A moment hierarchy for spins 3/2 on a trivalent cage of 4 triangles and 14 hexagons

All 32 sites have spin s = 3/2. H = Σ J Sᵢ·Sⱼ over 48 bonds:
J = 1 on the path 1–2–…–32, 1–7, 1–19, 2–16, 3–5, 4–14, 6–12, 8–10, 9–20, 11–22, 13–24, 15–26, 17–28, 18–31, 21–32, 23–29, 25–27, 30–32
It has 1.8×10¹⁹ states and 8 site symmetries. Enclose its ground-state energy E₀.

Bounds are rounded outwards (lower ones down, upper ones up). Gaps and percentages come from the printed bounds.

Luttinger–Tisza. As a matrix, J + diag(μ) ⪰ 0 for μ = 2.87 on {1,12,13,16,17,19,22,23}, 2.99 on {2,11,18,24}, 2.03 on {3,10,25,31}, 1.99 on {4,5,8,9,26,27,30,32} and 2.82 on {6,7,14,15,20,21,28,29}. Then H + ½Σ μSᵢ² is a sum of squares, and E₀ ≥ −½Σ μ s(s+1) = −½(8×2.87×3.75 + 4×2.99×3.75 + 4×2.03×3.75 + 8×1.99×3.75 + 8×2.82×3.75) ≥ −152.85. With s² instead, unentangled states have ⟨H⟩ ≥ −91.71.

Or split H into solvable pieces and their symmetry images, and add up the minima. S(A) sums the spins on the sites A:
  S₂·S(1,3,16) ≥ −(3/2)×(9/2 + 1) = −8.25; likewise S₁₁·S(10,12,22), S₁₈·S(17,19,31) and S₂₄·S(13,23,25)
  0.5 S₆·S(5,7,12) ≥ −0.5×(3/2)×(9/2 + 1) = −4.125 [8 images]
  0.5 S(3,4,5)² ≥ 0.5×(1/2)×(3/2) = 0.375; likewise S(8,9,10)², S(25,26,27)² and S(30,31,32)²
  0.5 S₆·S(5,12) ≥ −0.5×(3/2)×(3 + 1) = −3 [8 images]
  S₁·S₁₉ ≥ −(3/2)×(3/2 + 1) = −3.75; likewise S₁₂·S₁₃, S₁₆·S₁₇ and S₂₂·S₂₃
Pairs in several pieces get their full J: 2×0.5 = 1 on 1–7, 4–14, 6–7 (and pairs equivalent by symmetry). Subtract the squares' s(s+1) terms, 6×3.75 = 22.5. So E₀ ≥ −4×8.25 − 8×4.125 + 4×0.375 − 8×3 − 4×3.75 − 22.5 = −126. Luttinger–Tisza's optimum would make S₂·S(1,3,16) ≈ −11.2, below its minimum.

Matrix-product states of spin 0 keeping 10, 30, 100 and 300 multiplets (170 s) certify E₀ ≤ −101.58, −105.93, −107.88 and −108.51. From below, minimize ⟨H⟩ over moments that obey ⟨O†O⟩ ≥ 0 for O in a growing span of operators, and two commutator conditions that any ground state meets. Quadratics are Sᵢ·Sⱼ, Sᵢ×Sⱼ and the symmetric traceless tensors SᵢᵃSⱼᵇ (also with i = j). Gaps are relative to the best trial energy, −108.51:
  the identity and the 32 spins, which is Luttinger–Tisza with the best μ (73 moments, <0.1 s): E₀ ≥ −152.51, gap 41%
  + quadratics on the 48 bonds (776 moments, 0.6 s): E₀ ≥ −112.56, gap 3.7%
  + ⟨[H, Sᵢ·Sⱼ×Sₖ]⟩ = 0 on connected sites, where it needs no new moments (776 moments, 0.5 s): no gain at this precision
  + ⟨[O†, [H, O]]⟩ ≥ 0 on bonds (784 moments, 0.8 s): no gain at this precision
So −3.518 ≤ E₀/32 ≤ −3.390. Entanglement gains at least −91.71 + 108.51 = 16.8, and the enclosure's width, 4.05, is 24% of that.

The quadratics gain 39.95 in reaching −112.56. That bound falls to −117.43 (12% of the gain lost) without Sᵢ·Sⱼ, falls to −145.55 (83% of the gain lost) without Sᵢ×Sⱼ and barely changes without the tensors.

Uncertified mean ⟨Sᵢ·Sⱼ⟩ in the last relaxation (trial state in brackets), for 68 of the 496 pairs:
  distance 1: −2.57 (−2.51) on 8 pairs like 1–2, −2.46 (−2.38) on 8 pairs like 1–7, −2.59 (−2.51) on 4 pairs like 1–19, −2.78 (−2.70) on 4 pairs like 2–3, −1.58 (−1.49) on 8 pairs like 3–4, −1.53 (−1.39) on 4 pairs like 4–5, −2.81 (−2.73) on 8 pairs like 4–14
  distance 2: 2.08 (1.94) on 8 pairs like 1–3
  distance 3: −0.68 (−0.69) on 8 pairs like 1–4
  distance 4: 0.29 (0.26) on 8 pairs like 1–11
The pieces' gap of 16% arises as the trial state's unrounded correlations give S₂·S(1,3,16) ≈ −7.72 against −8.25, 0.5 S₆·S(5,7,12) ≈ −3.71 against −4.125, 0.5 S(3,4,5)² ≈ 1.25 against 0.375, 0.5 S₆·S(5,12) ≈ −2.55 against −3 and S₁·S₁₉ ≈ −2.5 against −3.75.

With ⟨H⟩ at most the trial energy, quadratics and commutators certify that in any ground state ⟨Sᵢ·Sⱼ⟩, averaged over the 4 pairs like 4–5, is in [−3.14, 1.07], which leaves its sign open. Likewise S(S+1) ≤ 154, so the total spin is at most 11.